Temple and Schur bounds for V₄ as a centred triangle

Site 1 is V⁴⁺ (s = 1/2); sites 2, 3, 4 are V³⁺ (s = 1). H = Σ J Sᵢ·Sⱼ over 6 bonds (model values, cm⁻¹):
J = 40 on 1–3, 1–4
J = 35 on 1–2
J = −10 on 2–4, 3–4
J = −9 on 2–3
Bound E(S), the lowest energy of total spin S, and find the ground state's spin.

Bounds are rounded outwards (lower ones down, upper ones up), and the squared elements w and the terms of Schur's sum are rounded up. Errors and differences come from the printed numbers.

With S(…) summing spins, H is H₀ = −9 S₂·S₃ − 10 S(2,3)·S₄ + 40 S₁·S(2,3,4) plus V = −5 S₁·S₂. If S(2,3) and S(2,3,4) have spins a and b, H₀ has Kambe's levels ε = 0.5 a(a+1) − 25 b(b+1) + 20 S(S+1) + 13. Also −5 S₁·S₂ ≥ −5×(1/2)×1 = −2.5.

By Weyl, a sector's nth level is at least its nth ε − 2.5; ρ is this bound for n = 2. Its first Kambe state has ⟨H⟩ = η ≥ E, where each bond of V adds J × projection factors × the dot product of the groups it joins. V's squared elements w to other states follow from 6j symbols, and only nonzero ones are listed. Temple gives E ≥ η − Σw/(ρ − η) if η < ρ. The Schur complement gives E ≥ L if L < ρ and Σ w/(ε − 2.5 − L) ≤ η − L.

S = 5/2, 3 multiplets: (a, b) = (2, 3) at ε = −109, (1, 2) at 39, (2, 2) at 41.
  η = −109 − 5×(1/3)×(−2) = −317/3, between −105.666667 and −105.666666, and ρ = 36.5.
  To (1, 2) at 39: w = 5²×7/24 < 7.2917
  To (2, 2) at 41: w = 5²×7/72 < 2.4306
  Temple: E ≥ −105.666667 − 9.7223/142.166666 ≥ −105.7351.
  Schur: L = −105.73479 works, as 7.2917/142.23479 + 2.4306/144.23479 ≤ 0.051266 + 0.016852 = 0.068118 ≤ 0.068123.

S = 3/2, 5 multiplets: (a, b) = (1, 2) at ε = −61, (2, 2) at −59, (0, 1) at 38, (1, 1) at 39, …
  η = −61 − 5×(1/4)×(−3/2) = −59.125, and ρ = −61.5.
  To (2, 2) at −59: w = 5²×3/64 < 1.1719
  To (0, 1) at 38: w = 5²×5/12 < 10.417
  To (1, 1) at 39: w = 5²×5/64 < 1.9532
  To (2, 1) at 41: w = 5²×1/192 < 0.13021
  Temple fails, as η ≥ ρ.
  Schur: L = −61.9367 works, as 1.1719/0.4367 + 10.417/97.4367 + 1.9532/98.4367 + 0.13021/100.4367 ≤ 2.683536 + 0.106911 + 0.019843 + 0.001297 = 2.811587 ≤ 2.8117.

Diagonalization certifies −105.733998 ≤ E(5/2) ≤ −105.733997. Errors from that upper end, relative to η − E ≈ −105.666666 + 105.733997 = 0.067331, with Schur and Ritz keeping the lowest Kambe states exactly:
  Weyl: ≥ −111.5 (8564%)
  Temple: ≥ −105.7351 (1.6%)
  1 state: ≥ −105.73479 (1.2%), ≤ −105.666666 (100%)
  2 states: ≥ −105.734045 (0.071%), ≤ −105.7174 (25%)
With the true second level, about 37.43, in place of ρ, Temple's formula would give −105.666666 − 9.7223/143.096666 ≈ −105.73461, an error of 0.91%.

For other spins Weyl gives E(1/2) ≥ −24.5 from (0, 1), E(7/2) ≥ 28.5 from (2, 3). So S = 5/2 is lowest, by between −61.9367 + 105.733997 = 43.797297 and −59.125 + 105.733998 = 46.608998 cm⁻¹.